Band bottom of a rhombohedral array of quantum dots with space group R3̄m

A particle in the infinite continuum has H = −∇²/(4π²) + V. The cell is spanned by two unit vectors 120° apart and a perpendicular one of length 2, with extra translations (2/3, 1/3, 1/3) and (1/3, 2/3, 2/3). With centres in fractional coordinates, V = −0.4 in balls of radius 0.24 centred at (0, 0, 0.2) and (0, 0, 0.8); and V = 0 elsewhere. Bound its least energy E₀.

Bounds are rounded outwards (lower ones down, upper ones up), and each term in a sum's upper bound is rounded up. Percentage widths come from the printed numbers.

The balls fill f = 6×(4π/3)×0.24³/(2×√3/2) ≈ 0.200592 of the cell. So ⟨V⟩ ≈ −0.080237, its variance is σ² ≈ 0.025657, and −0.4 ≤ E₀ ≤ −0.08023. Wave vectors are listed in the reciprocal basis, so exp(2πi G·r) is periodic for integers G = (h, j, l) with j + l − h divisible by 3, and |G|² = (4/3)[h² + hj + j² + 0.1875l²]. The ground state is periodic, and every wave but the constant has kinetic energy t = |G|² ≥ 19/12. Temple's bound is ⟨V⟩ − σ²/(19/12 − 0.4 − ⟨V⟩) ≥ −0.1006. Capping all those t at 19/12 lowers H to 19/12 + V minus 19/12 times the projector on the constant. So E is a lower bound if 19/12 + V − E is positive, with harmonic mean at least 19/12. At E = −0.09907 that mean is 1/(0.200592/(19/12 − 0.30093) + 0.799408/(19/12 + 0.09907)) ≈ 1.583338.

The Fourier coefficients are V(G) = V f F S, where F = 3(sin x − x cos x)/x³ at x = 2π|G| × radius, and S is the mean of exp(−2πi G·r) over the centres. Let w sum |V(G)|² over a set of equivalent G, so that by Parseval the w total σ². Off the constant, H ≥ t − 0.4, so by the Schur complement any E below 71/60 with Σ w/(t − 0.4 − E) ≤ ⟨V⟩ − E is a lower bound. Try E = −0.08943, with F and w calculated from unrounded values:

G | count | t | x | F | S | w | w/(t − 0.31057) ≤
(1, 0, 1) | 6 | 19/12 | 1.90 | 0.683 | 0.309 | 0.0017222 | 0.001354
(0, 0, 3) | 2 | 2.25 | 2.26 | 0.573 | −0.809 | 0.002772 | 0.001430
(0, 1, 2) | 6 | 7/3 | 2.30 | 0.561 | −0.809 | 0.007947 | 0.003929
(1, 1, 0) | 6 | 4 | 3.02 | 0.341 | 1 | 0.004490 | 0.001217
(1, 0, 4) | 6 | 16/3 | 3.48 | 0.209 | 0.309 | 0.000162 | 0.000033
(0, 2, 1) | 6 | 67/12 | 3.56 | 0.188 | 0.309 | 0.000131 | 0.000025
(1, 1, 3) | 12 | 6.25 | 3.77 | 0.138 | −0.809 | 0.000961 | 0.000162
(2, 0, 2) | 6 | 19/3 | 3.79 | 0.132 | −0.809 | 0.000441 | 0.000074

The remaining 0.00703, or 27% of σ², has t ≥ 91/12 and adds at most 0.000967. The total, 0.009191, is under ⟨V⟩ − E ≥ 0.009193, so E₀ ≥ −0.08943, which beats −0.09907.

In real space, cut out a ball of radius 0.296 around each dot, with a free (Neumann) wall, which can only lower the energy. These don't overlap, and H ≥ 0 between them. At E = −0.21718 the radial solution sin(qr)/r has q ≈ 2.68653, no node, and u′/u ≈ −0.5941 at r = 0.24. The outer solution, with decay rate 2.928 and no slope at the wall, has the lower value −0.5943 there. Joined, they make a positive u with Hu ≥ Eu, so E₀ ≥ −0.21718, which is no better than −0.08943.

Now keep all waves below t = Λ, and write [g] for a function's matrix in them. Schur's bound subtracts ([V²] − [V]²)/(Λ − 0.4 − E) from [V]. Capping the kinetic energy at Λ replaces [V] by [1/(Λ + V − E)]⁻¹ − Λ + E, since a positive g is at least [1/g]⁻¹. Either way, E is a lower bound if t plus that matrix has no eigenvalue below E.

waves | Λ | Ritz (upper) | Schur | capped | width/(⟨V⟩ − E₀) | time
1 | 19/12 | −0.080 | −0.101 | −0.100 | 253% | 4 ms
15 | 4 | −0.0861 | −0.0903 | −0.0901 | 51% | 5 ms
51 | 91/12 | −0.0878 | −0.0890 | −0.0889 | 14% | 10 ms
155 | 16 | −0.08802 | −0.08840 | −0.08839 | 4.7% | 48 ms
391 | 30.25 | −0.08810 | −0.08825 | −0.08825 | 1.9% | 0.3 s
999 | 667/12 | −0.088139 | −0.088195 | −0.088195 | 0.71% | 2.9 s

So −0.088195 ≤ E₀ ≤ −0.088139. The table's percentages take ⟨V⟩ − E₀ as 0.007902. From 155 waves on, the width falls about as Λ^−1.5. The Ritz state has kinetic energy 0.0085, and 24% of its weight in the balls, which fill 20%.

Second-order perturbation theory has Σw/t ≈ 0.001088 + 0.001232 + 0.003406 + 0.001123 + 0.000030 + 0.000023 + 0.000154 + 0.000070, plus at most 0.000928. Its energy, in [−0.08830, −0.08736], isn't placed on either side of E₀ by these bounds.

At other strengths:

V scaled by | ⟨V⟩ | capped, one wave | E₀ from 391 waves
−1 | 0.08024 | 0.06626 | [0.07327, 0.07340]
0.25 | −0.02006 | −0.02112 | [−0.020535, −0.020526]
1 | −0.08024 | −0.09907 | [−0.08825, −0.08810]
4 | −0.32095 | −0.72124 | [−0.4759, −0.4730]